A moment bootstrap for the Kondo lattice model on the two-leg ladder at n = 1

Spin-½ electrons move on an infinite one-dimensional lattice with sites A and B in each cell. Each site i also has a localized spin ½, labelled i′. Each cell's bonds, with the far end's cell offset in brackets, are of two types:
  α (legs): A–A(1), B–B(1), with t = 1
  β (rungs): A–B, with t = 2
Each site has three bonds.

  H = −Σ_bonds t T_ij + Σ_sites J_K S_i·S_i′,

with T_ij = Σ_σ (c†_iσ c_jσ + h.c.), q_i = n_i − 1 and S_i the spin at i. Here J_K = −8. There is n = 1 electron per site, and e is the ground-state energy per site. Which families of operators raise the lower bound on e most?

Bounds on e are rounded outwards (lower ones down, upper ones up). Gaps and percentages come from the rounded bounds.

For any operators O_a, the matrix ⟨O_a† O_b⟩ is positive semidefinite. The expectation values (moments) of a ground state averaged over the symmetries of H, particle–hole included, obey this. So the least energy of all symmetric moments that do, and that have the given density, is a lower bound, which a sum of squares certifies. Sites are named by position, so B1 is site B of cell 1. The equation of motion
  [c↑(A1), H] = −[c↑(A0) + c↑(A2)] − 2 c↑(B1) − 4(S(A1′)·σ c(A1))↑
suggests which O to try, with σ the Pauli matrices.

Positive density matrices on single bonds, kept throughout, give e ≥ −4.7446. At that optimum the amplitudes g = ⟨c†_i↑ c_j↑⟩ around the unprimed orbital of a site have Σg² = 3 × 0.4514² ≈ 0.611, above Pauli's limit ⟨n↑⟩(1 − ⟨n↑⟩) = 0.500 × 0.500 ≈ 0.250. Operators are taken from windows: those of radius 0 to 5, counted in bonds, around the site A0 hold 1, 4, 8, 12, 16 and 20 sites. Taking as O every c_i and c†_i in the largest window gives −3.7345. That optimum has Σg² = 3 × 0.237² ≈ 0.169. The orbital is empty, spin up, spin down or doubly occupied with probabilities 0.040, 0.460, 0.460 and 0.040, for which Cauchy–Schwarz allows 0.460(√0.040 + √0.040)² ≈ 0.074, so no state has these moments. Adding b_iσ = (2n_i,−σ − 1)c_iσ and S_i′ c_i gives −3.2218. With windows of radius 0, 1, 2, 3 and 5 this bound is −4.7446, −3.4234, −3.2231, −3.2222 and −3.2218.

Upper bounds come from trial states. Uncorrelated sites, filled at random so as to minimize just the on-site terms, have energy −2. A Fermi sea among frozen local spins (hardly any net spin) gives e ≤ −3.0263. Matrix-product states of bond dimension 16, 40 and 100 give e ≤ −3.0913, −3.1078 and −3.1116. A gap is the distance from a lower bound to −3.1116, relative to the energy −2 + 3.1116 = 1.1116 gained over the uncorrelated sites.

Each round now tries every remaining family and keeps the best. One-site operators fill the window of radius 3, and the others that of radius 2, which has 9 bonds. Here a pair i, j is a bond; a triple i, j, k is any three connected sites; l is two bonds from i. Adjoints and all spin components are included, and an index may be primed. A ground state also has ⟨[H, O]⟩ = 0, which is tried for number-conserving O of low degree whose equation needs no new moments. Trials above a size limit were skipped. Each entry is the rise of the rounded lower bound, in percent of the distance 0.1102 from −3.2218 to the upper bound, and 0 stands for anything under 0.05.
family | new moments at first | round 1 | round 2 | round 3 | round 4 | round 5 | round 6
{n_i, n_i², S_i S_i′, S_i, c†_i c_j} | 166 | 0.2 | 0.1 | 0 | not tried | not tried | not tried
{c_i c_i, c_i c_j} | 32 | 0.1 | 0.1 | 0 | 0 | 0 | 0
q_i c_j | 71 | 2.0 | 1.4 | 0.8 | 0.9 | 1.0 | kept
S_i c_j | 256 | 52.3 | kept | kept | kept | kept | kept
c†_i c_j c_j | 70 | 0.8 | 1.3 | 1.2 | 1.3 | kept | kept
{c†_i b_j, b†_i b_j} | 151 | 0 | 0 | 0 | 0.2 | 0.2 | not tried
S_i b_j | 256 | 10.6 | 6.4 | kept | kept | kept | kept
c†_i c_j c_k | 603 | 0 | 3.7 | not tried | not tried | not tried | not tried
q_i c_l | 96 | 0 | 0.5 | 0.7 | 0.7 | 0.9 | not tried
S_i S_l | 410 | 0 | 4.1 | 3.3 | kept | kept | kept
⟨[H, O]⟩ = 0 | 0 | no equations | 0.1 | 0.1 | 0.2 | 0.4 | 1.1
Once S_i c_j is in, the gain from S_i S_l grows from 0% to 4.1%. Once S_i c_j is in, the gain from c†_i c_j c_k grows from 0% to 3.7%.

In the ladder each row adds to those above it. The last columns are some uncertified means at one optimum. Sums and limits use their unrounded values.
added | moments | largest matrix | seconds for this solve alone | lower bound | gap | S_i·S_i′ | T_ij on α | T_ij on β | Σg² | its Cauchy–Schwarz limit
bonds only | 48 | 10 | <0.1 | −4.7446 | 147% | 0.142 | 1.806 | 1.806 | 0.611 | 0.236
c_i | 56 | 20 | <0.1 | −3.7345 | 56% | 0.230 | 0.948 | 0.948 | 0.169 | 0.074
{b_i, S_i′ c_i} | 108 | 60 | <0.1 | −3.2218 | 9.9% | 0.189 | 0.442 | 1.269 | 0.125 | 0.183
S_i c_j | 364 | 96 | 0.4 | −3.1642 | 4.7% | 0.186 | 0.409 | 1.269 | 0.122 | 0.186
S_i b_j | 762 | 132 | 1 | −3.1572 | 4.1% | 0.185 | 0.401 | 1.278 | 0.122 | 0.188
S_i S_l | 1166 | 132 | 2 | −3.1536 | 3.8% | 0.185 | 0.388 | 1.286 | 0.122 | 0.187
c†_i c_j c_j | 1321 | 150 | 3 | −3.1522 | 3.7% | 0.185 | 0.388 | 1.285 | 0.122 | 0.187
q_i c_j | 1491 | 168 | 4 | −3.1511 | 3.6% | 0.185 | 0.386 | 1.285 | 0.122 | 0.186
⟨[H, O]⟩ = 0 | 1491 | 168 | 3 | −3.1499 | 3.4% | 0.185 | 0.378 | 1.292 | 0.122 | 0.186
A spin with three neighbours has Σ_j S_i·S_j ≥ −1.25. In the row 'c_i', the unprimed orbital of a site holds a spin with probability 0.920, which allows −1.150, yet the sum is −1.411. The later rows respect this to 0.01 on that orbital.

From the bound −3.1499 after round 6, leaving out c_i costs 0.2443; {b_i, S_i′ c_i} costs 0.2223; S_i c_j costs 0.0583; S_i b_j costs 0.0046; S_i S_l costs 0.0037; c†_i c_j c_j costs 0.0023; q_i c_j costs 0.0019; ⟨[H, O]⟩ = 0 costs 0.0012.

The gap 0.0383 of the best bound splits among the terms of H by the difference of their uncertified means:
term | coefficient per site | mean in the bound | in the best trial state | part of the gap
S_i·S_i′ | −8 | 0.1850 | 0.1858 | −0.006
T_ij on α bonds | −1 | 0.3781 | 0.2720 | 0.106
T_ij on β bonds | −1 | 1.2918 | 1.3535 | −0.062

Result: −3.1499 ≤ e ≤ −3.1116, a gap of 3.4%. The best mean-field energy found, −3.0263, is too high by 0.0853 to 0.1236.